The saturation field of the spin-½ Heisenberg J₁–J₂–J₃ chain

Each site n ∈ ℤ has a spin Sₙ of length ½ (ħ = 1), and

H = H₀ − h Sᶻ_total, with H₀ = Σₙ [Sₙ·Sₙ₊₁ + 2 Sₙ·Sₙ₊₂ − 0.75 Sₙ·Sₙ₊₃].

Bracket h_sat, the least h at which the polarized state is a ground state.

Bounds are rounded outwards (lower ones down, upper ones up), but values after ≈ are rounded to the nearest.

The polarized state has ⟨H₀⟩ = 1/4 + 2 × 1/4 − 0.75 × 1/4 = 0.5625 per site. A magnon (one spin lowered by a step) of momentum k costs h + T(k), with T(k) = −2.25 + cos k + 2 cos 2k − 0.75 cos 3k.

With u = cos k, h + T = h − 3u³ + 4u² + 3.25u − 4.25. This is h at k = 0 and h − 0.5 at k = π. Over all k, the largest root in h occurs at k ≈ 0.598π. Below it a magnon lowers the energy, so h_sat ≥ h₁ ≈ 4.7840596.

For each spin let ν = ½ − Sᶻ and β = S⁺. Then, summing the quadratic form over sites, H = const + β†(h + T)β + V, with

V = Σₙ [νₙνₙ₊₁ + 2 νₙνₙ₊₂ − 0.75 νₙνₙ₊₃].

Magnons attract through νₙνₙ₊₃, so h₁ might not suffice.

From above, H is the sum of the translates of

K = (1/3) (S₁·S₂ + S₂·S₃ + S₃·S₄) + S₁·S₃ + S₂·S₄ − (3/4) S₁·S₄ − h[(1/4) (Sᶻ₁ + Sᶻ₂ + Sᶻ₃ + Sᶻ₄)],

whose polarized state lies below all its states with 1, 2, 3 and 4 magnons beyond h ≈ 5.3333, 4.347, 1.778 and 0.000, so h_sat ≤ 5.334. Adding to K the best terms that cancel between translates gives 4.78406.

So 4.78405 ≤ h_sat ≤ 4.78406, which is within 0.00001 of h₁. The upper bound comes from K with the best terms added, by a separate certificate that is not printed.

With coupling g on Sₙ·Sₙ₊₃, the cluster S₁…S₆ confirms each h₁ as h_sat to 0.00001:

g | h₁ | reached at
−0.375 | 4.8840 | k ≈ 0.575π
−1.125 | 4.7235 | k ≈ 0.612π
−1.5 | 4.6836 | k ≈ 0.622π
−2.25 | 4.6349 | k ≈ 0.634π
−3 | 4.6064 | k ≈ 0.641π